Sums of squares for the gap of an anisotropic spin-½ ladder with an exact ground state

On an infinite chain with the rung singlet |s⟩ and the rung triplets |+⟩, |0⟩, |−⟩, Ω has amplitudes ⋯A(s₁)A(s₂)⋯, where
A(s) = [[1,0], [0,1]]
A(+) = [[0,18], [0,0]]
A(0) = [[2,0], [0,−2]]
A(−) = [[0,0], [−1,0]]
In H = Σhᵢ, each h projects 2 adjacent sites on the kernel of their density matrix in Ω. Bound the bulk gap Δ.

All bounds are rounded outwards (lower ones down, upper ones up). The percentage width comes from the printed bounds, as does the factor after “at least”, which is rounded down.

The entries of A(s₁)A(s₂) give the 2-site states that occur in Ω:
(1,1): |ss⟩ + 2|s0⟩ − 18|+−⟩ + 2|0s⟩ + 4|00⟩
(1,2): 18|s+⟩ + 18|+s⟩ − 36|+0⟩ + 36|0+⟩
(2,1): −|s−⟩ + 2|0−⟩ − |−s⟩ − 2|−0⟩
(2,2): |ss⟩ − 2|s0⟩ − 2|0s⟩ + 4|00⟩ − 18|−+⟩
They span 4 of 16 dimensions. Products of length 1 span all 2×2 matrices and 2 sites have exactly 4 zero-energy states. So on any longer stretch those differ only by their end indices, and Ω is the infinite chain's only one. The range of h, split into the parts P that it does not mix, is the orthogonal complement, spanned by these orthogonal vectors (squared norms in brackets):
P₁: φ₁ = |++⟩ (1)
P₂: φ₂ = |−−⟩ (1)
P₃: φ₃ = |s0⟩ − |0s⟩ (2); φ₄ = 4|ss⟩ − |00⟩ (17); φ₅ = 9|s0⟩ + 2|+−⟩ + 9|0s⟩ − 2|−+⟩ (170); φ₆ = 18|ss⟩ + 17|+−⟩ + 72|00⟩ + 17|−+⟩ (6086)
P₄: φ₇ = |s+⟩ − |+s⟩ (2); φ₈ = |+0⟩ + |0+⟩ (2); φ₉ = 2|s+⟩ + 2|+s⟩ + |+0⟩ − |0+⟩ (10)
P₅: φ₁₀ = |s−⟩ − |−s⟩ (2); φ₁₁ = |0−⟩ + |−0⟩ (2); φ₁₂ = 2|s−⟩ + |0−⟩ + 2|−s⟩ − |−0⟩ (10)

The transfer map E(X) = ΣA(s)XA(s)ᵀ is [[5,324], [1,5]] on X₁₁,X₂₂ and −3 on X₁₂ (likewise transposed). From (x + 13)(x + 3)²(x − 23) = 0 its top eigenvalue is λ = 23, with left eigenvector L = diag(1, 18) and right R = diag(18, 1). The next in modulus is −13, so the correlation length is 1.75.

Upper bound. Superpose, with phases zˣ = e^(ikx), the states in which site x has B in place of A, where B(s) = e₂₂, B(+) = 0, B(0) = −2e₂₂, B(−) = −e₂₁ in matrix units eᵢⱼ. A term of H feels only the copies with B under it, and each φ with N ≠ 0 contributes:
φ | N = ⟨φ|BA + zAB⟩ | tr(N†LNR)/‖φ‖²
φ₅ | −36ze₁₁ − 36ze₂₂ | 23328/85
φ₆ | −306ze₁₁ + 306ze₂₂ | 99144/179
φ₇ | −18ze₁₂ | 162
φ₈ | −36ze₁₂ | 648
φ₁₀ | −ze₂₁ | 162
φ₁₁ | 2ze₂₁ | 648
The sum 2448.3, over λ²tr(LR) = 19044, is the energy per site: 0.1286 at k = π. Less their component 1/2 along Ω, copies 0,1,2,3 sites apart overlap by 1/4, −13/92, 169/2116, −0.0451, and the Fourier sum of all overlaps is the squared norm per site, 9/10. So Δ ≤ 0.143. The single mode Σₓe^(ikx)(Oₓ − ⟨O⟩)Ω with O = Sᶻ and k = π gives 0.143. Optimizing B on 1, 2, 3, 4 sites (12, 48, 192, 768 parameters, 3 s) gives Δ ≤ 0.14285, 0.14262, 0.14262, 0.14262 at k = π.

A short certificate, checked exactly, is M = {h₁,h₂} + ΣᵢΣ_P aᵢ(P) Pᵢ ≥ 0, where h = ΣP:
P | a₁, a₂ | 1 − Σa
P₁, P₂, P₃ | 0.4, 0.49 | 0.11
P₄, P₅ | 0.45, 0.44 | 0.11
The anticommutators have total weight 1 at distance 1, as in H², and farther terms commute and have products ≥ 0. So the translates of M add up to at most H² − 0.11H, and Δ ≥ 0.11.

Lower bounds. Let εₘ be the least nonzero level of m consecutive terms with open ends. Terms more than 1 apart commute, so their products are ≥ 0, and ‖h‖ ≤ 1. Squaring the block and adding its translates, as Knabe did, then gives Δ ≥ (mεₘ − 1)/(m − 1). Gosset and Mozgunov's weights j(m + 1 − j) on the terms give (25/18)(ε₃ − 3/10) at m = 3. More flexibly, a semidefinite program makes Σᵢⱼhᵢhⱼ/(m − |i − j|) − γΣhᵢ/m + Y⊗1 − 1⊗Y ≥ 0 on the block, where Y acts on the excited states of m − 1 terms, within each class of strings that they connect. Over all translates Y cancels and only distant products are missing, so H² ≥ γH and Δ ≥ γ.
m | largest matrix | εₘ ≥ | Knabe | Gosset–Mozgunov | unknowns in Y | γ | seconds
2 | 20 | 0.5556 | 0.1112 | 0.1112 | 24 | 0.114 | 0.04
3 | 70 | 0.3903 | 0.0854 | 0.125 | 425 | 0.1413 | 0.2
4 | 252 | 0.3047 | 0.0729 | 0.124 | 6312 | 0.14250 | 47

What mattered at m = 3. Each version of that inequality is limited by a worst block state (uncertified), whose products at distance 0, 1, … add up to about the best γ, in units of its energy. With Y = 0 it has 25, 50, 25% of its energy on successive terms, whereas Y forces equal shares.
version | % of its energy in the leading parts of h | products by distance | γ
Y = 0 | P₃: 50, P₄: 24, P₅: 24, P₁: 1, the rest: 1 | 1.0000, −0.9149, 0.0020 | 0.0871
no products beyond distance 1 | P₃: 50, P₄: 24, P₅: 24, P₁: 1, the rest: 1 | 1.000, −0.868 | 0.131
full | P₃: 48, P₄: 26, P₅: 26, the rest: <1 | 1.000, −0.859, 0.001 | 0.1413
The best trial state puts <1, <1, 34, 33, 33% of its energy in P₁, P₂, P₃, P₄, P₅.

So 0.14250 ≤ Δ ≤ 0.14262, a width of 0.084% of the upper bound. The level ε₄ exceeds Δ by a factor of at least 2.1. A ring of 7 sites has gap 0.227 (uncertified), but these bounds are for the infinite chain.